Moment bounds for a linear trimer of e_g ions with six electrons

The cluster has six orbitals and six electrons, with model parameters in eV:
- ions A and C: orbitals z² and x²−y² at ε = 0; U = 1.5, J = 0.3
- ion B: orbitals z² and x²−y² at ε = −2; U = 1.5, J = 0.3
Each atom has Σ εᵢnᵢ + U Σ nᵢ↑nᵢ↓, plus Kanamori's (U − 5J/2)nᵢnⱼ − 2J Sᵢ·Sⱼ + J(c†ᵢ↑c†ᵢ↓cⱼ↓cⱼ↑ + h.c.) for each pair of its orbitals. The hopping −t Σσ (c†ᵢσ cⱼσ + h.c.) has t = 0.6 for A(z²)–B(z²) and B(z²)–C(z²); t = 0.15 for A(x²−y²)–B(x²−y²) and B(x²−y²)–C(x²−y²).

E(S) is this finite model's lowest energy with total spin S, measured from −2.4 eV, the rounded minimum without hopping. Do high-degree operators on single atoms or bilinears between atoms give the better lower bound?

Bounds are rounded outwards (lower ones down, upper ones up, after a tiny safety margin that can shift even round values). Gaps and percentages come from the printed numbers, and those marked ≤ are rounded up.

Writing n(s) for n electrons with spin s, the interacting atoms have these lowest energies at and near their fillings:
- A and C: 0(0) at 0; 1(1/2) at 0; 2(0) at 1.2; 2(1) at 0.6; 3(1/2) at 3
- B: 2(0) at −2.8; 2(1) at −3.4; 3(1/2) at −3; 4(0) at −2

Without hopping, a lowest state has 1(1/2) on A, 3(1/2) on B and 2(1) on C, at −3 + 0.6. With it, numerical eigenvectors give E(0) ≤ −1.2875, E(1) ≤ −1.3296, E(2) ≤ −1.0296 and E(3) ≤ 0.2001. For certified lower bounds we minimize ⟨H⟩ over symmetric moments that make ⟨X†Y⟩ positive semidefinite for X and Y in one list for the whole cluster, in a state annihilated by Σnᵢ − 6, by the total Sᶻ − S and S⁺, and by operators that lead to an impossible sector. The list always has 1, c, c† and the bilinears within each atom.

One route adds the bilinears between atoms, which gives the D, Q and G conditions. The other makes each interacting atom's density matrix positive, and adds the spin-½ parts of its cubic operators c†cc and quintic ones c†c†ccc, with adjoints, in which just one orbital, a hopping one, appears an odd number of times. For example, with A's orbitals numbered in order, the commutator of c₁↑ with that atom's energy is 1.5n₁↓c₁↑ + 0.6n₂↑c₁↑ + 0.9n₂↓c₁↑ − 0.3S⁻₂c₁↓ + 0.3c†₁↓c₂↓c₂↑. Spin dressing adds Sᶻc↑ + S⁻c↓, with an ion's spin and another atom's hopping electron.

constraints | moments for each S | seconds | E(0) ≥ | E(1) ≥ | E(2) ≥ | gap/|E(1)|
atomic density matrices | 57, 114, 114 | 0.2 | −1.978 | −1.978 | −1.317 | 49%
those + cubic | 133, 266, 266 | 0.5 | −1.527 | −1.4123 | −1.0485 | 6.2%
those + cubic + quintic | 305, 610, 610 | 1.4 | −1.493 | −1.3932 | −1.0458 | 4.8%
DQG | 117, 274, 274 | 0.5 | −1.3499 | −1.3715 | −1.0297 | 3.2%
DQG + atomic density matrices | 123, 284, 284 | 0.5 | −1.3477 | −1.3715 | −1.0297 | 3.2%
both routes | 347, 732, 732 | 2.0 | −1.3217 | −1.3563 | −1.0297 | 2.0%
both + spin dressing | 437, 930, 930 | 3.3 | −1.3127 | −1.3525 | −1.0297 | 1.7%

For the triplet, which hopping takes down to −1.33 eV, the atomic route leaves 1.5 times the gap that DQG does. The trial states put the singlet 42.1 meV above the triplet, and the table proves at least 16.9 meV. These are some uncertified optimal moments for S = 1, each rounded on its own, where a hop is Σσ (c†c + h.c.).

mean of | first row | with cubic | DQG | last row | trial state, symmetrized
electrons in A(z²) | 0.941 | 0.800 | 0.791 | 0.790 | 0.819
electrons in A(x²−y²) | 0.787 | 0.769 | 0.784 | 0.779 | 0.759
electrons in B(z²) | 1.117 | 1.359 | 1.343 | 1.350 | 1.361
electrons in B(x²−y²) | 1.426 | 1.504 | 1.506 | 1.513 | 1.484
spin squared on A | 1.660 | 1.360 | 1.349 | 1.339 | 1.352
spin squared on B | 1.321 | 0.854 | 0.872 | 0.852 | 0.873
hop A(z²)–B(z²) | 1.405 | 1.197 | 1.166 | 1.182 | 1.176
hop A(x²−y²)–B(x²−y²) | 1.279 | 0.879 | 0.859 | 0.875 | 0.924
spin product of A and B | −0.660 | −0.485 | −0.617 | −0.605 | −0.644

Scaling every hopping changes the comparison as follows.

S | factor | E(S) ≤ | with cubic | gap | DQG | gap
0 | 0.25 | −0.1764 | −0.2693 | 53% | −0.311 | 76%
0 | 0.5 | −0.5095 | −0.656 | 29% | −0.5968 | 17%
0 | 2 | −3.0049 | −3.409 | 13% | −3.0712 | 2.2%
0 | 4 | −6.7658 | −7.365 | 8.9% | −6.8378 | 1.1%
1 | 0.25 | −0.2050 | −0.2535 | 24% | −0.3039 | 48%
1 | 0.5 | −0.5383 | −0.6086 | 13% | −0.6035 | 12%
1 | 2 | −3.1288 | −3.2143 | 2.7% | −3.1513 | 0.72%
1 | 4 | −7.0244 | −7.0949 | 1.0% | −7.0359 | 0.16%
2 | 0.25 | −0.14949 | −0.1570 | 5.0% | −0.14950 | ≤0.01%
2 | 0.5 | −0.40792 | −0.4216 | 3.4% | −0.40793 | ≤0.01%
2 | 2 | −2.47419 | −2.4855 | 0.46% | −2.47420 | ≤0.01%
2 | 4 | −5.65566 | −5.6617 | 0.11% | −5.65567 | ≤0.01%